Extinction rate of a population with infection and pair annihilation

Each site of an infinite chain is empty (0) or holds a particle (1). Strings of adjacent sites change as follows:
1 → 0 at rate 1
10 → 11 and 01 → 11 at rate 0.75 each
11 → 00 at rate 0.75
Bound the gap α above the empty state: the supremum of the rates at which the mean particle number decays exponentially from every finite start.

Bounds are rounded outwards (lower ones down, upper ones up). The percentage width comes from the printed bounds.

Let [w] count the occurrences of a pattern w, with * for any site, and let a prime denote the expected rate of change. Empty sites can be eliminated, as in [10] = [1] − [11]. Then
[1]′ = 0.5[1] − 3[11]
[11]′ = 1.5[1] − 4.25[11] + 1.5[1*1] − 3[111]
[1*1]′ = 1.5[11] − 2[1*1] − 3[111] + 1.5[1**1] − 1.5[1*11] − 1.5[11*1]
[111]′ = 1.5[11] + 1.5[1*1] − 7.5[111] + 0.75[1*11] + 0.75[11*1] − 3[1111]

Lower bounds. These equations need not close. It is enough to find a combination F, at least a multiple of the particle number, with F′ ≤ −γF in every finite configuration; then α ≥ γ.
- F = [1] has F′ = 0.5[1] − 3[11]. On the configurations 1, 11, 101, 111, 1001, 1011, 1101, 1111, −F′/F is −0.50, 1.00, −0.50, 1.50, −0.50, 0.50, 0.50, 1.75. In general −F′ + 0.5F = 3[11] ≥ 0, which does not show decay.
- F = 20[1] − 11[11] = 9[1] + 11[01] has F′ = −6.5[1] − 13.25[11] − 16.5[1*1] + 33[111]. On the configurations 1, 11, 101, 111, 1001, 1011, 1101, 1111, −F′/F is 0.33, 0.91, 0.74, 0.78, 0.33, 1.01, 1.01, 0.70. In general −F′ − 0.32F = 0.1[1] + 0.27[11] + 16.5[011] + 16.5[101] ≥ 0, so α ≥ 0.32.
- F = 20[1] − 15[11] − 3[1*1] + 6[111] = 8[1] + 6[01] + 3[001] + 3[010] has F′ = −12.5[1] + 8.25[11] − 7.5[1*1] + 9[111] − 4.5[1**1] + 9[1*11] + 9[11*1] − 18[1111]. On the configurations 1, 11, 101, 111, 1001, 1011, 1101, 1111, −F′/F is 0.63, 0.67, 0.88, 0.59, 0.74, 0.77, 0.77, 0.65. In general −F′ − 0.59F = 0.03[01] + 0.67[010] + 0.27[101] + 4.5[0101] + 1.97[0110] + 4.5[1001] + 4.5[1010] + 2.53[1111] ≥ 0, so α ≥ 0.59.

Upper bounds. Ending the process once its particles span more than 3 sites only speeds the decay. The shapes 1, 11, 101, 111 then have the generator G = [[−2.5,1.5,0,0], [2,−4.25,0,1.5], [2,0,−5,1.5], [1.5,2,1,−6]]. The vector f = (14, 14, 11, 12) has −Gf = (14, 13.5, 9, 12) ≤ 1.00f, so α ≤ 1.00. Widths 2, 4, 6, 9, 12 with f optimized give 1.44, 0.817, 0.703, 0.6681, 0.66314 (the last in 4 s).

An F with F′ ≥ −γF likewise gives α ≤ γ. Linear programs over the patterns up to each length, verified in integers, give:
length | α ≥ | α ≤ | seconds
1 | fails (≈ −0.50) | 2.50 | 0.2
2 | 0.330 | 1.32 | 0.2
3 | 0.626 | 0.941 | 0.2
4 | 0.6542 | 0.767 | 0.2
5 | 0.6610 | 0.708 | 0.2
6 | 0.6620 | 0.684 | 0.4
8 | 0.66231 | 0.6677 | 5

So 0.66231 ≤ α ≤ 0.66314, a width of 0.13% of the upper bound. Of the lengths tried, 2 is the first to prove exponential extinction.